Is Seidl's plan optimal for four electrons with a softened Coulomb repulsion?

On a continuous line, the unit cells from x = 0 to 7 have constant densities ρ = A 0.9, B 0.55, C 0.2, D 0.55, E 0.9, F 0.65, G 0.25. Pairs at distance d repel with w = 1/√(d² + 4). V is the least mean repulsion of any plan, a joint distribution of the 4 positions with density ρ.

Bounds on V are rounded outwards (lower ones down, upper ones up), and percentages come from the printed numbers. Numbers after “at least” are rounded down, and those after “within” up, as is the constant κ.

With ∫xρ = 12.95 and ∫x²ρ ≈ 58.233, the mean d² of a pair is at most (2/3)(58.233 − 167.703/4) ≈ 10.87, which would need a fixed centre of mass. As w is falling and convex in d², V ≥ 1.555.

The running totals of ρ are 0.9, 1.45, 1.65, 2.2, 3.1, 3.75, 4. Seidl's plan puts particles where they reach t, t + 1, t + 2 and t + 3, for t uniform in (0, 1), moving linearly through
t | positions | repulsion, at the unrounded positions
0 | 0, 1.18, 3.64, 4.89 | 1.838
0.1 | 0.11, 1.36, 3.82, 5 | 1.838
0.2 | 0.22, 1.55, 4, 5.15 | 1.830
0.45 | 0.5, 2, 4.28, 5.54 | 1.817
0.65 | 0.72, 3, 4.5, 5.85 | 1.848
0.75 | 0.83, 3.18, 4.61, 6 | 1.845
0.9 | 1, 3.45, 4.78, 6.6 | 1.773
1 | 1.18, 3.64, 4.89, 7 | 1.739
Integrating over t gives V ≤ 1.820583. The plan would be optimal if w were convex in d, but w is concave below d ≈ 1.41. The tangent at d = 2.55 stays under w down to 0, and using it on that stretch makes w convex and gives V ≥ 1.789792. The two differ because neighbours come within 1.16.

A plan on cell centres becomes a continuous one, with the same distances, when all particles slide together across their cells. This one gives V ≤ 1.842:
probability | cells | d | repulsion, rounded
0.1 | ABEE | 1, 4, 4, 3, 3, 0 | 0.447 + 0.224 + 0.224 + 0.277 + 0.277 + 0.500 = 1.949
0.25 | ABEF | 1, 4, 5, 3, 4, 1 | 0.447 + 0.224 + 0.186 + 0.277 + 0.224 + 0.447 = 1.805
0.2 | ACEF | 2, 4, 5, 2, 3, 1 | 0.354 + 0.224 + 0.186 + 0.354 + 0.277 + 0.447 = 1.842
0.1 | ADDF | 3, 3, 5, 0, 2, 2 | 0.277 + 0.277 + 0.186 + 0.500 + 0.354 + 0.354 = 1.948
0.1 | ADDG | 3, 3, 6, 0, 3, 3 | 0.277 + 0.277 + 0.158 + 0.500 + 0.277 + 0.277 = 1.766
0.15 | ADEG | 3, 4, 6, 1, 3, 2 | 0.277 + 0.224 + 0.158 + 0.447 + 0.277 + 0.354 = 1.737
0.1 | BBEF | 0, 3, 4, 3, 4, 1 | 0.500 + 0.277 + 0.224 + 0.277 + 0.224 + 0.447 = 1.949

For a lower bound, take any plan and round each coordinate up or down at random, independently and without bias, to a mesh of spacing h. That adds a variance of h²/6 on average, so if w″ ≤ κ the repulsion rises by at most κh²/6 for each pair, or κh² in all. Here w″ peaks at d² = 6, and κ = 0.0253 suffices. Whatever the plan, each cell's weight goes equally to its ends, giving node occupations m. So for any potential u on the nodes, the rounded plan costs at least the mesh bound, Σmu + min(repulsion − Σu), minimized over all their configurations. For h = 1, with an optimal u rounded:
x = 0, 1, 2, 3, 4, 5, 6, 7: m = 0.45, 0.725, 0.375, 0.375, 0.725, 0.775, 0.45, 0.125; u = 0.08, 0.237, 0.281, 0.352, 0.398, 0.342, 0.172, 0
Rounded down, Σmu is 1.0762 and the minimum is 0.7345, with particles at 1, 4, 4 and 7.

Finer meshes, with upper bounds from sliding plans across cells of side h (the best of which stands for V in gap/V), give
h | nodes | mesh bound | κh², rounded up | V ≥ | V ≤ | gap/V | time
1 | 8 | 1.810 | 0.026 | 1.784 | 1.842 | 3.2% | 0.01 s
1/2 | 15 | 1.8157 | 0.0064 | 1.8093 | 1.8240 | 0.81% | 0.02 s
1/4 | 29 | 1.8177 | 0.0016 | 1.8161 | 1.8196 | 0.19% | 0.07 s
1/8 | 57 | 1.81811 | 0.00040 | 1.81771 | 1.81863 | 0.051% | 0.5 s
1/16 | 113 | 1.818243 | 0.000099 | 1.818144 | 1.818377 | 0.013% | 4 s

In the finest mesh plan, particles can coincide, and the centre of mass has variance 0.18, against 0.25 in Seidl's. A particle's mean distance to its nearest neighbour, by its cell, is (uncertified)
cell | A | B | C | D | E | F | G
Seidl's plan | 1.75 | 1.54 | 1.69 | 1.31 | 1.28 | 1.26 | 1.75
mesh plan | 1.96 | 1.11 | 1.69 | 1.04 | 1.01 | 1.36 | 1.91

The best of these bounds are 1.818144 ≤ V ≤ 1.818377, so Seidl's plan is too high by at least 0.12%. Changing the range in w = 1/√(d² + s), and taking the better of the mesh h = 1/8 and the bounds from Seidl's plan:
s | V ≥ | V ≤ | Seidl's plan | which is
0.25 | 2.5443 | 2.5444 | 2.5444 | optimal, as the tangent at d = 0.64 leaves w unchanged at all its distances
1 | 2.30425 | 2.30464 | 2.30464 | within 0.017%, but not proved optimal
9 | 1.45727 | 1.45766 | 1.46682 | too high by at least 0.62%
36 | 0.88891 | 0.88901 | 0.89343 | too high by at least 0.49%